Masses 1, 2, 5, 5 and 5 with charges 1, 3, 3, 3 and 3 in a 3D trap, at coupling 0.2

In the 3D continuum (ħ = 1), with no exchange symmetry imposed,
H = p₁²/2 + p₂²/4 + p₃²/10 + p₄²/10 + p₅²/10 + r₁²/2 + 3r₂²/2 + 3r₃²/2 + 3r₄²/2 + 3r₅²/2 + 0.6/r₁₂ + 0.6/r₁₃ + 0.6/r₁₄ + 0.6/r₁₅ + 1.8/r₂₃ + 1.8/r₂₄ + 1.8/r₂₅ + 1.8/r₃₄ + 1.8/r₃₅ + 1.8/r₄₅.
Bound the lowest energy E.

Final and intermediate bounds are rounded outwards (lower ones down, upper ones up), with their coefficients rounded in the safe direction. Gaps come from the printed bounds.

1. No repulsion. Dropping the positive repulsion leaves independent oscillators, so E ≥ (3/2)(1 + √6/2 + √15/5 + √15/5 + √15/5) ≥ 6.82.

2. Tangents. By convexity in r², g/r ≥ 3g/(2d) − gr²/(2d³):
d = 2: 0.6/r₁₂ ≥ 0.45 − 0.075r₁₂²/2
d = 1.7: 0.6/r₁₃ ≥ 0.529 − 0.123r₁₃²/2
d = 2: 0.6/r₁₄ ≥ 0.45 − 0.075r₁₄²/2
d = 1.7: 0.6/r₁₅ ≥ 0.529 − 0.123r₁₅²/2
d = 1.5: 1.8/r₂₃ ≥ 1.8 − 0.534r₂₃²/2
d = 1.5: 1.8/r₂₄ ≥ 1.8 − 0.534r₂₄²/2
d = 1.5: 1.8/r₂₅ ≥ 1.8 − 0.534r₂₅²/2
d = 1.4: 1.8/r₃₄ ≥ 1.928 − 0.656r₃₄²/2
d = 1.4: 1.8/r₃₅ ≥ 1.928 − 0.656r₃₅²/2
d = 1.4: 1.8/r₄₅ ≥ 1.928 − 0.656r₄₅²/2
The potential is then at least 13.142 + Σ Kᵢⱼrᵢ·rⱼ/2, with K = [0.604, 0.075, 0.123, 0.075, 0.123; 0.075, 1.323, 0.534, 0.534, 0.534; 0.123, 0.534, 1.031, 0.656, 0.656; 0.075, 0.534, 0.656, 1.079, 0.656; 0.123, 0.534, 0.656, 0.656, 1.031].

3. A sum of squares. For symmetric B and the mass matrix M, Σ ‖(∇ⱼ + (Br)ⱼ)ψ‖²/(2mⱼ) ≥ 0 says that the kinetic energy plus r·BM⁻¹Br/2 is at least (3/2)Σ Bᵢᵢ/mᵢ. B = [0.76, 0.04, 0.09, 0.04, 0.09; 0.04, 1.56, 0.37, 0.37, 0.37; 0.09, 0.37, 1.98, 0.63, 0.63; 0.04, 0.37, 0.63, 2.05, 0.63; 0.09, 0.37, 0.63, 0.63, 1.98] leaves
K − BM⁻¹B = [0.02204, −0.00288, −0.00482, −0.00188, −0.00482; −0.00288, 0.02246, 0.00204, −0.00114, 0.00204; −0.00482, 0.00204, 0.01161, −0.00321, 0.00111; −0.00188, −0.00114, −0.00321, 0.00969, −0.00321; −0.00482, 0.00204, 0.00111, −0.00321, 0.01161],
which is diagonally dominant, hence nonnegative. Dropping it, E ≥ 13.142 + (3/2)(0.76 + 1.56/2 + 1.98/5 + 2.05/5 + 1.98/5) ≥ 17.25.

4. A Gaussian trial state. In exp(−r·Cr/20), ⟨pᵢ²⟩ = 0.15Cᵢᵢ, and each Cartesian component has the covariance 5C⁻¹. A component of rᵢⱼ has the variance σ² = 5(C⁻¹ᵢᵢ + C⁻¹ⱼⱼ − 2C⁻¹ᵢⱼ), and ⟨1/rᵢⱼ⟩ = √(2/π)/σ. Take C = [7, 1, 1, 1, 1; 1, 14, 4, 4, 4; 1, 4, 19, 6, 6; 1, 4, 6, 19, 6; 1, 4, 6, 6, 19], whose leading minors are 7, 97, 1725, 28457, 448357, with C⁻¹ = [65234, −3211, −1690, −1690, −1690; −3211, 36166, −4563, −4563, −4563; −1690, −4563, 28457, −6032, −6032; −1690, −4563, −6032, 28457, −6032; −1690, −4563, −6032, −6032, 28457]/448357.
Kinetic energy: 0.075(7 + 14/2 + 19/5 + 19/5 + 19/5) = 1.905
Trap: (15/2)(65234 + 3·36166 + 3·28457 + 3·28457 + 3·28457)/448357 ≤ 7.191
Repulsion: √(179342.8/π)·(0.6/√107822 + 0.6/√97071 + 0.6/√97071 + 0.6/√97071 + 1.8/√73749 + 1.8/√73749 + 1.8/√73749 + 1.8/√68978 + 1.8/√68978 + 1.8/√68978) ≤ 11.481
So E ≤ 1.905 + 7.191 + 11.481 ≤ 20.58.

Result: 17.25 ≤ E ≤ 20.58. The gap is 24.2% of the trial energy's rise above step 1, 13.76.

Second case. With no exchange symmetry imposed,
H = p₁²/2 + p₂²/4 + p₃²/10 + p₄²/10 + p₅²/10 + r₁²/2 + 3r₂²/2 + 3r₃²/2 + 3r₄²/2 + 3r₅²/2 + 1.5/r₁₂ + 1.5/r₁₃ + 1.5/r₁₄ + 1.5/r₁₅ + 4.5/r₂₃ + 4.5/r₂₄ + 4.5/r₂₅ + 4.5/r₃₄ + 4.5/r₃₅ + 4.5/r₄₅.

1. No repulsion. As in the last case.

2. Tangents. By convexity in r², g/r ≥ 3g/(2d) − gr²/(2d³):
d = 2: 1.5/r₁₂ ≥ 1.125 − 0.188r₁₂²/2
d = 2: 1.5/r₁₃ ≥ 1.125 − 0.188r₁₃²/2
d = 2: 1.5/r₁₄ ≥ 1.125 − 0.188r₁₄²/2
d = 2: 1.5/r₁₅ ≥ 1.125 − 0.188r₁₅²/2
d = 2: 4.5/r₂₃ ≥ 3.375 − 0.563r₂₃²/2
d = 2: 4.5/r₂₄ ≥ 3.375 − 0.563r₂₄²/2
d = 1.9: 4.5/r₂₅ ≥ 3.552 − 0.657r₂₅²/2
d = 1.9: 4.5/r₃₄ ≥ 3.552 − 0.657r₃₄²/2
d = 1.9: 4.5/r₃₅ ≥ 3.552 − 0.657r₃₅²/2
d = 1.9: 4.5/r₄₅ ≥ 3.552 − 0.657r₄₅²/2
The potential is then at least 25.458 + Σ Kᵢⱼrᵢ·rⱼ/2, with K = [0.248, 0.188, 0.188, 0.188, 0.188; 0.188, 1.029, 0.563, 0.563, 0.657; 0.188, 0.563, 0.935, 0.657, 0.657; 0.188, 0.563, 0.657, 0.935, 0.657; 0.188, 0.657, 0.657, 0.657, 0.841].

3. A sum of squares. B = [0.46, 0.13, 0.15, 0.15, 0.15; 0.13, 1.32, 0.41, 0.41, 0.54; 0.15, 0.41, 1.8, 0.65, 0.65; 0.15, 0.41, 0.65, 1.8, 0.65; 0.15, 0.54, 0.65, 0.65, 1.57] leaves
K − BM⁻¹B = [0.01445, 0.0016, −0.00065, −0.00065, −0.0022; 0.0016, 0.01534, 0.0018, 0.0018, 0.00494; −0.00065, 0.0018, 0.01145, −0.00205, 0.0012; −0.00065, 0.0018, −0.00205, 0.01145, 0.0012; −0.0022, 0.00494, 0.0012, 0.0012, 0.01072],
which is diagonally dominant, hence nonnegative. Dropping it, E ≥ 25.458 + (3/2)(0.46 + 1.32/2 + 1.8/5 + 1.8/5 + 1.57/5) ≥ 28.68.

4. A Gaussian trial state. Take C = [6, 1, 2, 1, 0; 1, 11, 6, 6, 6; 2, 6, 14, 7, 7; 1, 6, 7, 14, 8; 0, 6, 7, 8, 15], whose leading minors are 6, 65, 674, 6357, 57192, with C⁻¹ = [10221, −453, −1659, −363, 1149; −453, 7893, −1773, −1629, −1461; −1659, −1773, 6637, −1547, −1563; −363, −1629, −1547, 6901, −2307; 1149, −1461, −1563, −2307, 6357]/57192.
Kinetic energy: 0.075(6 + 11/2 + 14/5 + 14/5 + 15/5) ≤ 1.508
Trap: (15/2)(10221 + 3·7893 + 3·6637 + 3·6901 + 3·6357)/57192 ≤ 12.273
Repulsion: √(22876.8/π)·(1.5/√19020 + 1.5/√20176 + 1.5/√17848 + 1.5/√14280 + 4.5/√18076 + 4.5/√18052 + 4.5/√17172 + 4.5/√16632 + 4.5/√16120 + 4.5/√17872) ≤ 21.378
So E ≤ 1.508 + 12.273 + 21.378 ≤ 35.16.

Result: 28.68 ≤ E ≤ 35.16. The gap is 22.9% of the trial energy's rise above step 1, 28.34.

Third case. With no exchange symmetry imposed,
H = p₁²/2 + p₂²/4 + p₃²/10 + p₄²/10 + p₅²/10 + r₁²/2 + 3r₂²/2 + 3r₃²/2 + 3r₄²/2 + 3r₅²/2 + 3/r₁₂ + 3/r₁₃ + 3/r₁₄ + 3/r₁₅ + 9/r₂₃ + 9/r₂₄ + 9/r₂₅ + 9/r₃₄ + 9/r₃₅ + 9/r₄₅.

1. No repulsion. As in the last case.

2. Tangents. By convexity in r², g/r ≥ 3g/(2d) − gr²/(2d³):
d = 2.5: 3/r₁₂ ≥ 1.8 − 0.192r₁₂²/2
d = 2.5: 3/r₁₃ ≥ 1.8 − 0.192r₁₃²/2
d = 2.5: 3/r₁₄ ≥ 1.8 − 0.192r₁₄²/2
d = 2.5: 3/r₁₅ ≥ 1.8 − 0.192r₁₅²/2
d = 2.4: 9/r₂₃ ≥ 5.625 − 0.652r₂₃²/2
d = 2.4: 9/r₂₄ ≥ 5.625 − 0.652r₂₄²/2
d = 2.4: 9/r₂₅ ≥ 5.625 − 0.652r₂₅²/2
d = 2.4: 9/r₃₄ ≥ 5.625 − 0.652r₃₄²/2
d = 2.4: 9/r₃₅ ≥ 5.625 − 0.652r₃₅²/2
d = 2.4: 9/r₄₅ ≥ 5.625 − 0.652r₄₅²/2
The potential is then at least 40.95 + Σ Kᵢⱼrᵢ·rⱼ/2, with K = [0.232, 0.192, 0.192, 0.192, 0.192; 0.192, 0.852, 0.652, 0.652, 0.652; 0.192, 0.652, 0.852, 0.652, 0.652; 0.192, 0.652, 0.652, 0.852, 0.652; 0.192, 0.652, 0.652, 0.652, 0.852].

3. A sum of squares. B = [0.44, 0.14, 0.15, 0.15, 0.15; 0.14, 1.12, 0.56, 0.56, 0.56; 0.15, 0.56, 1.59, 0.62, 0.62; 0.15, 0.56, 0.62, 1.59, 0.62; 0.15, 0.56, 0.62, 0.62, 1.59] leaves
K − BM⁻¹B = [0.0151, 0.0016, 0.0019, 0.0019, 0.0019; 0.0016, 0.01704, 0.00044, 0.00044, 0.00044; 0.0019, 0.00044, 0.01332, 0.0015, 0.0015; 0.0019, 0.00044, 0.0015, 0.01332, 0.0015; 0.0019, 0.00044, 0.0015, 0.0015, 0.01332],
which is diagonally dominant, hence nonnegative. Dropping it, E ≥ 40.95 + (3/2)(0.44 + 1.12/2 + 1.59/5 + 1.59/5 + 1.59/5) ≥ 43.88.

4. A Gaussian trial state. Take C = [7, 1, 1, 1, 1; 1, 10, 7, 7, 7; 1, 7, 12, 7, 7; 1, 7, 7, 12, 7; 1, 7, 7, 7, 12], whose leading minors are 7, 69, 489, 3165, 19425, with C⁻¹ = [2825, −125, −75, −75, −75; −125, 4475, −1200, −1200, −1200; −75, −1200, 3165, −720, −720; −75, −1200, −720, 3165, −720; −75, −1200, −720, −720, 3165]/19425.
Kinetic energy: 0.075(7 + 10/2 + 12/5 + 12/5 + 12/5) = 1.44
Trap: (15/2)(2825 + 3·4475 + 3·3165 + 3·3165 + 3·3165)/19425 ≤ 17.273
Repulsion: √(7770/π)·(3/√7550 + 3/√6140 + 3/√6140 + 3/√6140 + 9/√10040 + 9/√10040 + 9/√10040 + 9/√7770 + 9/√7770 + 9/√7770) ≤ 36.064
So E ≤ 1.44 + 17.273 + 36.064 ≤ 54.78.

Result: 43.88 ≤ E ≤ 54.78. The gap is 22.7% of the trial energy's rise above step 1, 47.96.